Quantum Max Cut on a polyhedron of 12 triangles and 4 quadrilaterals, with weights

On 12 qubits, hᵢⱼ = (1 − SWAPᵢⱼ)/2 projects on a singlet. Bound the top eigenvalue λ of Σ w hᵢⱼ over the 26 edges:
w = 2 on 1–2, 1–4, 1–5, 1–9, 2–3, 3–4, 3–6, 3–11, 5–8, 6–12, 7–8, 7–12, 8–9, 8–10, 10–12, 11–12
w = 1 on 2–9, 2–11, 4–5, 4–6, 5–6, 5–7, 6–7, 9–10, 9–11, 10–11

Bounds are rounded outwards (lower ones down, upper ones up). Percentages come from the printed bounds, and the share of λ that the matching achieves is rounded down.

Any state's score bounds λ from below. A maximum cut, {1,3,8,12} | {2,4,5,6,7,9,10,11}, misses 2–9, 2–11, 4–5, 4–6, 5–6, 5–7, 6–7, 9–10, 9–11, 10–11, and scores 32/2 as a product state. Singlets on the matching 1–5, 2–9, 3–4, 6–7, 8–10, 11–12 leave 1/4 on the other edges, and score 10 + 32/4 = 18.

From above, a star of d edges has Σh ≤ (d+1)/2, so the positive parts of 2⟨h⟩ − 1 form a fractional matching. Its dual, yᵢ + yⱼ ≥ w with y = 3/2 on {1,3,8,12} and 1/2 on {2,4,5,6,7,9,10,11}, gives λ ≤ (42 + 10)/2 = 26.

Squares of Hermitian operators are nonnegative, and expand by h² = h and {hᵢⱼ, hᵢₖ} = (hᵢⱼ + hᵢₖ − hⱼₖ)/2. Images are under the 8 symmetries generated by (1 3)(5 6)(8 12)(9 11), (2 4)(5 9)(6 11)(7 10) and (1 8)(2 7)(3 12)(4 10)(5 9)(6 11).
  (8 − 4(h₁,₂ + h₁,₄) − 3(h₁,₅ + h₁,₉))² = 64 − 28(h₁,₂ + h₁,₄) − 22.5(h₁,₅ + h₁,₉) − 8h₂,₄ − 6(h₂,₅ + h₂,₉ + h₄,₅ + h₄,₉) − 4.5h₅,₉, weight 3, 4 images
  (5 − 2(h₁,₅ + h₅,₈) − (h₄,₅ + h₅,₇) − 3h₅,₆)² = 25 − 9(h₁,₅ + h₅,₈) − 5(h₄,₅ + h₅,₇) − 12h₅,₆ − (h₁,₄ + h₁,₇ + h₄,₈ + h₇,₈) − 3(h₁,₆ + h₆,₈) − 2h₁,₈ − 1.5(h₄,₆ + h₆,₇) − 0.5h₄,₇, weight 2, 4 images
  (3 − 2(h₁,₂ + h₁,₉ + h₂,₉))² = 9 − 6(h₁,₂ + h₁,₉ + h₂,₉), weight 4, 8 images
The weighted sum is ≥ 0, with constant 4×3×64 + 4×2×25 + 8×4×9 = 1256. Dropping non-edges, each coefficient of −h should reach 55w:
  8 edges like 1–2: 3×28 + 2×1 + 4×6 = 110
  8 edges like 1–5: 3×22.5 + 2×9 + 4×6 = 109.5, short by 0.5 each
  8 edges like 2–9: 3×6 + 2×5 + 2×1.5 + 4×6 = 55
  5–6, 9–11: 2×2×12 = 48, short by 7 each
Since h ≤ 1, λ ≤ (1256 + 18)/55 < 23.1637.

Diagonalization certifies 21.2174 ≤ λ ≤ 21.2175. Measured from the lower end, the stars are 23% off and these squares 9.2%. At level k of a hierarchy, a semidefinite program finds the best sum of squares of degree-k polynomials in Paulis or swaps:
  Pauli level 1 (15 moments): λ ≤ 29.2867, 38% off
  swap level 1 (240 moments, 0.1 s): λ ≤ 21.7901, 2.7% off
  Pauli level 2 (240 moments, 0.3 s): λ ≤ 21.4935, 1.3% off

Uncertified ⟨h⟩ at swap level 1 (in brackets, the top eigenstate), for one edge of each symmetry class: 0.61 (0.65) on 1–2, 0.52 (0.44) on 1–5, 0.28 (0.28) on 2–9, 0.72 (0.77) on 5–6.

Total spin 6 scores 0. For each lower total spin S, the top eigenvalue, and its bound from swap level 1 with ⟨hS²⟩ = S(S+1)⟨h⟩ imposed:
  S = 5, irrep [11,1], dimension 12 − 1 = 11: 6; bound 6.391
  S = 4, irrep [10,2], dimension 66 − 12 = 54: 11.831; bound 12.426
  S = 3, irrep [9,3], dimension 220 − 66 = 154: 16.510; bound 17.252
  S = 2, irrep [8,4], dimension 495 − 220 = 275: 20.204; bound 20.484
  S = 1, irrep [7,5], dimension 792 − 495 = 297: 20.906; bound 21.628
  S = 0, irrep [6,6], dimension 924 − 792 = 132: 21.217; bound 21.766
Only S = 0 and 1 have bounds reaching λ.

By the printed squares alone, the matching achieves 18/23.1637 ≥ 77.7% of λ.